The best order of 6 unequal ions in a linear harmonic trap

6 classical particles move on the x axis: 3 of kind A (charge q = 2, trap energy 0.5x²), 1 of kind B (charge q = 3, trap energy 0.5x²) and 2 of kind C (charge q = 3, trap energy 2x²). A pair at distance r adds qq′/r. Find the order in the ground state, and enclose its energy E₀.

Bounds, including the cost of other orders, are rounded outwards (lower ones down, upper ones up), and the closest rival's energy down and its slack up. Percentages come from the printed bounds.

Clusters first. Write each trap energy as kx²/2. The k total 12, so Lagrange's identity bounds the trap energy below by Σ_pairs kk′r²/24, and each pair can be minimized alone.
pair | number | energy | best r | minimum
AA | 3 | (1/24)r² + 4/r | 3.634 | 1.6510
AB | 3 | (1/24)r² + 6/r | 4.16 | 2.1634
AC | 6 | (1/6)r² + 6/r | 2.621 | 3.4341
BC | 2 | (1/6)r² + 9/r | 3 | 4.5000
CC | 1 | (2/3)r² + 9/r | 1.89 | 7.1433
So E₀ ≥ 48.19. The sum of a triple's three such pair energies has the minimum (certified as below) AAA 5.526 (×1), AAB 6.554 (×3), ACA 8.713 (×6), ACB 10.261 (×6), ACC 14.790 (×3), BCC 16.926 (×1). Each pair lies in 4 triples, and dividing the total by 4 gives E₀ ≥ 50.08. The 15 clusters of 4, divided by 6, give 53.01. The 6 clusters of 5, divided by 4, give 55.62.

In a fixed order each pair energy is convex in x′ − x, so it lies above its tangent at trial positions, a constant force qq′/r². The particles then decouple. With G the net force on one from the others, minimizing kx²/2 − Gx gives E ≥ E_trial − Σ (kx − G)²/(2k) for that whole order. Take AACCAB at −3.5, −2.1, −0.7, 0.6, 2.1, 3.7. For each later particle, a row gives the distance, the pair energy and the force on that particle.
A₁ | 1.4, 2.8571, 2.041 | 2.8, 2.1429, 0.765 | 4.1, 1.4634, 0.357 | 5.6, 0.7143, 0.128 | 7.2, 0.8333, 0.116
A₂ | 1.4, 4.2857, 3.061 | 2.7, 2.2222, 0.823 | 4.2, 0.9524, 0.227 | 5.8, 1.0345, 0.178
C₃ | 1.3, 6.9231, 5.325 | 2.8, 2.1429, 0.765 | 4.4, 2.0455, 0.465
C₄ | 1.5, 4, 2.667 | 3.1, 2.9032, 0.937
A₅ | 1.6, 3.75, 2.344
particle | G | kx | slack
A₁ | −3.407 | −3.5 | 0.0043
A₂ | −2.248 | −2.1 | 0.011
C₃ | −2.729 | −2.8 | 0.00063
C₄ | 2.901 | 2.4 | 0.031
A₅ | 1.443 | 2.1 | 0.22
B₆ | 4.04 | 3.7 | 0.058
The rows' pair energies sum to 8.011 + 8.4948 + 11.1115 + 6.9032 + 3.75, and the trap adds 19.0800. The minimum for AACCAB is therefore in [57.02, 57.36].

trial for AACCAB | lower | upper | gap/E₀
equal spacing 1.4 from −3.5, matched to the equilibrium | 55.6 | 57.6 | 3.5%
equilibrium rounded to 0.1 | 57.02 | 57.36 | 0.59%
equilibrium rounded to 0.01 | 57.31680 | 57.31743 | 0.0011%
equilibrium rounded to 0.001 | 57.317275 | 57.317307 | 5.6×10⁻⁵%
Measured from the final upper bound, the cluster bounds leave 16%, 13%, 7.5% and 3.0%.

The closest rival, AACCBA, taken at −3.5, −2.1, −0.7, 0.6, 2.2, 3.8, has the unbalanced forces 0.077, −0.183, −0.065, 0.004, 0.551, −0.384, so it can't go below its energy less its slack, 58.925 − 0.246 = 58.679. Certifying all 30 orders (up to reflection) at their equilibria, in interval arithmetic, took 0.03 s. The table has the lowest 14 and the highest two.
rank | order | spacings | E, at least
1 | AACCAB | 1.38, 1.42, 1.31, 1.42, 1.70 | 57.317301
2 | AACCBA | 1.38, 1.42, 1.31, 1.64, 1.51 | 58.90
3 | AAACCB | 1.31, 1.13, 1.23, 1.32, 2.12 | 58.90
4 | ACCAAB | 1.77, 1.31, 1.23, 1.14, 1.63 | 59.13
5 | AACACB | 1.36, 1.39, 1.11, 1.10, 2.09 | 60.18
6 | ACACAB | 1.73, 1.09, 1.11, 1.40, 1.68 | 60.28
7 | ABACCA | 1.44, 1.34, 1.23, 1.31, 1.77 | 60.79
8 | AABCCA | 1.29, 1.27, 1.40, 1.31, 1.77 | 61.69
9 | ABCACA | 1.49, 1.61, 1.11, 1.09, 1.73 | 61.91
10 | ACAACB | 1.71, 1.05, 0.93, 1.06, 2.07 | 63.48
11 | AACBCA | 1.35, 1.39, 1.24, 1.22, 1.73 | 63.69
12 | BAACAC | 1.61, 1.13, 1.21, 1.12, 1.08 | 64.19
13 | BAAACC | 1.58, 1.10, 1.01, 1.11, 1.32 | 64.51
14 | BACAAC | 1.67, 1.38, 1.07, 0.94, 1.04 | 65.66
29 | CAAABC | 0.99, 0.88, 0.88, 1.04, 1.12 | 78.65
30 | CAABAC | 0.99, 0.88, 1.02, 1.02, 0.99 | 79.01
The first equilibrium's energy is at most 57.317302. So 57.317301 ≤ E₀ ≤ 57.317302, and the ground state is AACCAB. Any inequivalent order costs at least 1.5 more, about 2.6% of E₀.